Slicing a valley into transverse oscillators

A particle in two dimensions has H = −∇² + V with V = 3x² + 16x⁴y² (ħ²/2m = 1). E₀ is its lowest energy. Bound E₀ from below by solving for y at fixed x, and from above by a trial state.

Bounds are rounded outwards (lower ones down, upper ones up). Gaps and percentages come from the rounded numbers as printed.

At fixed x the y oscillator has energy at least 4x². So E₀ is at least the lowest level of a particle on the line, for which now V = 7x². Its ground state is even, so work on x > 0. For real W(x), integrating ‖ψ′ + Wψ‖² by parts gives H = A†A + U, with A = d/dx + W and U = V + W′ − W² (W(0) = 0 leaves no boundary term). As A†A ≥ 0, E₀ ≥ inf U, and a number lies under U if the difference can be written with no negative term.

With W = ax, U = (7 − a²)x² + a, and inf U is largest near a = 2.65. For W = 13x/5,
  W′ = 13/5 and W² = 169x²/25
  U = 6x²/25 + 13/5
  U − 13/5 = 6x²/25 ≥ 0
so E₀ ≥ 13/5 = 2.6.

Upper bound, in the plane. Under ψ², let x and y be independent Gaussians with variances α and β, and means 0. The Gaussian has ⟨H⟩ = 1/(4α) + 1/(4β) + 3α + 48α²β, and α = 1/6 and β = 1/3 give E₀ ≤ 3/2 + 3/4 + 1/2 + 4/9 = 115/36 < 3.20.

So 2.60 ≤ E₀ ≤ 3.20, a gap of 20% of the zero-point energy. Numerically (uncertified) E₀ ≈ 2.959. On the same scale the lower bound misses it by 12%, and the upper by 8.1%. The problem on the line has its level near 2.646, so slicing causes 87% of the best lower bound's miss.